Lowest energy at 6 flux quanta per cell in a hexagonal lattice with plane group p6

A spinless charge in the infinite plane has H = (−i∇ − A)² + V, with

V = −0.05 C₁ − 0.05 C₂ + 0.05 C₃ − 0.05 C₄
C₁ = cos x + cos y + cos(x − y)
C₂ = cos(2x − y) + cos(x − 2y) + cos(x + y)
C₃ = cos 2x + cos 2y + cos(2x − 2y)
C₄ = cos(3x − y) + cos(2x − 3y) + cos(x + 2y)

The coordinates are the phases bᵢ·r of the cell's reciprocal basis, so ∇² = ∂x² + ∂x∂y + ∂y², with energies in units of ħ²b₁²/2m. Reciprocal vectors G = (h, j) have integer entries, and |G|² = h² + hj + j². Lengths are in units of 1/b₁. The field B = curl A is uniform, and B times the cell's area is 2π × 6. Bound the bottom E₀ of the spectrum.

Bounds are rounded outwards (lower ones down, upper ones up) unless marked ≈, and the factors exp(−X/2) and √(1 − exp(−X)) below are rounded up. Percentages come from the printed numbers.

The cell's area is 4π²/√0.75, so B ≈ 0.8269933, and without V the Landau levels are (2n + 1)B. Term by term V ≥ −(0.05×3 + 0.05×3 + 0.05×3 + 0.05×3) = −0.6, and subdividing the cell proves V ≥ v = −0.301. Hence E₀ ≥ B + v ≥ 0.525. By the diamagnetic inequality, E₀ is also at least its value with no field, which plane waves put above −0.007. To mix the two, let K = (−i∇ − A)² ≥ B and write H = 0.9K + (0.1K + V). The bracket is at least the bottom of −0.1∇² + V, which plane waves put above −0.070. So E₀ ≥ 0.9B − 0.070 ≥ 0.674, better than either.

Let P project on the lowest Landau level. It turns a wave exp(iG·r) into exp(−X/2) times a unitary, with X = |G|²/2B. These are the waves of V and V²:

wave | G² | sum of coefficients' sizes ≤ | X | exp(−X/2) ≤
C₁ | 1 | 3 | 0.6046 | 0.740
C₂ | 3 | 3 | 1.814 | 0.404
C₃ | 4 | 3 | 2.42 | 0.299
C₄ | 7 | 3 | 4.23 | 0.121
C₅ = cos(3x − 2y) + cos(2x + y) + cos(x − 3y) | 7 | 3 | 4.23 | 0.121
C₇ = cos(4x − 2y) + cos(2x − 4y) + cos(2x + 2y) | 12 | 3 | 7.26 | 0.027
C₉ = cos(4x − 3y) + cos(3x + y) + cos(x − 4y) | 13 | 3 | 7.86 | 0.020
C₁₀ = cos 4x + cos 4y + cos(4x − 4y) | 16 | 3 | 9.67 | 0.008
C₁₁ = cos(5x − 2y) + cos(3x − 5y) + cos(2x + 3y) | 19 | 3 | 11.5 | 0.004
C₁₂ = cos(5x − 3y) + cos(3x + 2y) + cos(2x − 5y) | 19 | 3 | 11.5 | 0.004
C₁₃ = cos(5x − y) + cos(4x − 5y) + cos(x + 4y) | 21 | 3 | 12.7 | 0.002
C₁₄ = cos(5x − 4y) + cos(4x + y) + cos(x − 5y) | 21 | 3 | 12.7 | 0.002
C₁₅ = cos(6x − 2y) + cos(4x − 6y) + cos(2x + 4y) | 28 | 3 | 16.9 | 0.001

So ‖PVP‖ ≤ 0.15×0.74 + 0.15×0.404 + 0.15×0.299 + 0.15×0.121 = 0.2346. Each wave leaks out of the level with amplitude √(1 − exp(−X)), so the squared coupling to higher levels is at most (0.15×0.674 + 0.15×0.915 + 0.15×0.955 + 0.15×0.993)² ≤ 0.2815. It's also at most ‖PV²P‖, and
V² = 0.015 + 0.01375 C₃ + 0.0025 C₅ + 0.00625 C₇ − 0.0025 C₉ + 0.00375 C₁₀ + 0.0025 C₁₁ − 0.0025 C₁₂ − 0.0025 C₁₃ + 0.0025 C₁₄ + 0.00125 C₁₅
makes that at most 0.015 + 0.04125×0.299 + 0.0075×0.121 + 0.01875×0.027 + 0.0075×0.02 + 0.01125×0.008 + 0.0075×0.004 + 0.0075×0.004 + 0.0075×0.002 + 0.0075×0.002 + 0.00375×0.001 ≤ 0.0291. The two blocks of H are at least B − 0.2346 ≥ 0.5923 and 3B + v ≥ 2.1799. The 2×2 matrix with that diagonal and squared coupling 0.0291 gives E₀ ≥ 0.574, which is no improvement. From above, the level's Gaussian state damps each wave by exp(−X). Centred at (0, 0)π, where C₁ ≈ 3.00, C₂ ≈ 3.00, C₃ ≈ 3.00 and C₄ ≈ 3.00, it gives E₀ ≤ 0.732.

The unitaries for (1, 0) and (0, 1) commute up to exp(±2πi × 1/6), so they reduce to 6×6 clock and shift matrices, times phases exp(iθ₁) and exp(iθ₂). Now let P keep N levels. At each θ, Ritz's method gives an upper bound. Any E < (2N + 1)B + v is a lower one if no eigenvalue falls below it on subtracting [PV²P − (PVP)²]/[(2N + 1)B + v − E] (Schur). The best state's energy is stationary in θ, so a grid of half-spacing δ misses it by at most ½Σ|V(G)|(|h| + |j|)²δ² ≈ 2.55δ², an allowance that the lower bounds include.

N | (2N + 1)B + v | E₀ ≥ | E₀ ≤ | width/(B − E₀) | allowance for θ | time
1 | 2.18 | 0.7226 | 0.7285 | 5.8% | 2.7×10⁻⁵ | 3.5 s
2 | 3.83 | 0.7246 | 0.7263 | 1.7% | 2.7×10⁻⁵ | 3.5 s
4 | 7.14 | 0.72519 | 0.72551 | 0.31% | 2.7×10⁻⁵ | 5.8 s
8 | 13.76 | 0.725281 | 0.725331 | 0.049% | 2.7×10⁻⁵ | 17 s
14 | 23.68 | 0.725283 | 0.725311 | 0.028% | 2.7×10⁻⁵ | 31 s

So 0.725283 ≤ E₀ ≤ 0.725311, and the lattice lowers the energy by between 0.101682 and 0.101711. The lowest level's upper bound alone finds 97% of the proved 0.101682. At other fields:

flux quanta | B | E₀ | B − E₀
0 | 0 | [−0.007, −0.006] | [0.006, 0.007]
3 | 0.4135 | [0.348, 0.349] | [0.064, 0.066]
6 | 0.8269933 | [0.725283, 0.725311] | [0.101682, 0.101711]
12 | 1.65399 | [1.506, 1.507] | [0.146, 0.148]